The kinetic energy of triplet BeC from energy bounds alone

BeC has a bond of 1.67 Å, with z pointing from Be to C. Ĥ is the Coulomb Hamiltonian of 6 electrons (4 more are frozen) in 8 orbitals: 3σ² 4σ² 1π² of Hartree–Fock (ROHF) in cc-pVTZ, and the 4 virtual combinations closest to the ANO-RCC-MB space. Its rounded integrals define a finite-basis problem, not the continuum one. Energies are in mEh, with totals counted from E(ROHF) = −52.269 Eh. The spin-averaged Fock levels are 3σ −729 (72% on C), 4σ −317 (61% on C), 1π −117 (81% on C), 5σ −4 (71% on Be), 2π 174 (81% on Be) and 6σ 493 (62% on Be). Percentages are uncertified weights of orbitals on atoms and, below, of vectors in excitations i → a of the ROHF determinant (only the largest are listed).

ψ is the lowest of 384 ³A₂ states (in C₂v), and A is the kinetic energy, ½Σp² over the 6 active electrons (in Eh). Operators are projected on these states. Enclose ⟨A⟩ in ψ from the concavity of the lowest energy of Ĥ + λA, using a sharp floor under the second level and these trial states, found anew at each λ in fixed orbitals: configuration interaction truncated by excitation rank. Bounds are rounded outwards. Widths are taken from the printed bounds; other table entries, intermediate steps and diagnostics use unrounded values.

As exceptions, the worked example's bounds on ⟨A⟩, its δ, each λ* and ratios quoted in the text come from the printed numbers. The Ritz bound U is rounded up, and Temple's L down.

Shell by shell, ROHF gives 2×1.396 (3σ) + 2×0.958 (4σ) + 2×0.976 (1π) ≈ 6.66. A's spectrum lies between A₋ = 2.97 and A₊ = 10.4. With ψ as a trial state, the lowest ³A₂ level of Ĥ + λ(A − 6.7) obeys E₀(λ) ≤ E₀(0) + λ(⟨A⟩ − 6.7). So ⟨A⟩ is enclosed by a Ritz bound U ≥ E₀(0) and Temple's L = E − σ²/(β − E) ≤ E₀(±λ), where E and σ are a trial state's mean energy and spread. β is the second level (at λ = 0, 73% 4σ → 5σ) rounded down, and is proved by an untimed Cholesky factorization after lifting the lowest state. λ is in mEh per Eh.

CISDTQ (349 functions) has U = −103.31. At λ = 50, L = −112.981 − 16.632²/(−39 + 112.981) ≈ −116.8, so ⟨A⟩ ≥ 6.7 + (−116.72 + 103.31)/50 ≈ 6.43. At λ = −50, L = −103.730 − 25.630²/(−28 + 103.730) ≈ −112.41, so ⟨A⟩ ≤ 6.7 + (−103.31 + 112.41)/50 ≈ 6.89.
λ | E | σ | β | L | ⟨A⟩
−100 | −115.11 | 25.6 | −37 | −123.48 | ≤ 6.91
−50 | −103.73 | 25.6 | −28 | −112.41 | ≤ 6.89
−20 | −102.22 | 23.9 | −27 | −109.84 | ≤ 7.03
−10 | −102.56 | 23.1 | −28 | −109.74 | ≤ 7.35
0 | −103.31 | 22.2 | −29 | −109.96 | –
10 | −104.47 | 21.2 | −30 | −110.51 | ≥ 5.98
20 | −106.02 | 20.1 | −32 | −111.50 | ≥ 6.29
50 | −112.98 | 16.6 | −39 | −116.72 | ≥ 6.43
100 | −131.89 | 11.8 | −58 | −133.79 | ≥ 6.39

Summed over excited states, the uncertified curvature −E₀″(0) is χ = 2×0.265²/313 (36% 1π → 2π) + 2×0.365²/766 (22% 4σ 1π → 2π 6σ) + 2×0.300²/798 (19% 3σ 4σ → 1π 2π) + 2×0.310²/839 (25% 3σ 4σ → 2π²) + … ≈ 0.00403. If the uncertainty δ = U − L(0) = 6.65 and χ stayed constant, ±λ would give a width of 2δ/λ + χλ, which is least, 0.46, at λ* = √(13.30/0.00403) ≈ 57. Of the actual 0.46, rounding aside, about 53% comes from the errors of L, 45% from curvature and the rest from the error of U. Upper bounds E cannot replace L: doing so at λ = ±0.5 would claim [6.6036, 6.6056], and miss the true 6.6067.

For each trial space, trying round λ in a range set by λ*, the excitation gap and A's spread, and with the width in units of 0.0539, the distance from ROHF's 6.6606 to the uncertified true 6.6067:
trial | dimension | ms each | δ | λ* | best λ tried | lower | upper | width
ROHF | 1 | <0.1 | no bound, as E > β | – | – | – | – | –
CIS | 15 | 0.4 | no bound, as E > β | – | – | – | – | –
CISD | 85 | 0.4 | 200 | 320 | ±100 | 4.3 | 9.9 | 100
CISDT | 227 | 2 | 62 | 180 | ±100 | 5.6 | 7.3 | 32
CISDTQ | 349 | 5 | 6.7 | 57 | ±50 | 6.43 | 6.89 | 8.5
CISDTQ5 | 383 | 6 | 0.0016 | 0.89 | ±1 | 6.6025 | 6.6099 | 0.14

From CISDTQ to CISDTQ5, δ shrinks 4200-fold and the width 62-fold. The ROHF value, 6.66057, is first excluded by CISDTQ5, and that proves that correlation in this space lowers ⟨A⟩ by 0.0506 to 0.0581 Eh. Of the uncertified shift, −0.0539, changes of occupation (chiefly 3σ −0.034, 4σ −0.411, 1π −0.035, 5σ +0.396 and 2π +0.062) supply −0.0762. The other 0.0223 is off-diagonal, A_pq times the density matrix, with its largest terms from 1π–2π (4×0.460×0.0411 ≈ 0.076), 4σ–5σ (2×0.314×(−0.102) ≈ −0.064) and 3σ–6σ (2×0.799×0.0180 ≈ 0.029).

Varying Be–C, with new orbitals but λ kept near its best value above, CISDTQ5 gives:
Be–C | ROHF value | β − U | δ | λ | lower | upper
1.50 Å | 6.866 | 69 | 0.016 | ±2 | 6.853 | 6.880
1.67 Å | 6.661 | 75 | 0.0016 | ±1 | 6.6025 | 6.6099
2.00 Å | 6.564 | 82 | 0.021 | ±5 | 6.409 | 6.436
2.30 Å | 6.568 | 88 | 0.0071 | ±2 | 6.434 | 6.447
2.70 Å | 6.581 | 94 | 0.00067 | ±1 | 6.5233 | 6.5261

So ⟨A⟩ falls at each step up to 2.00 Å.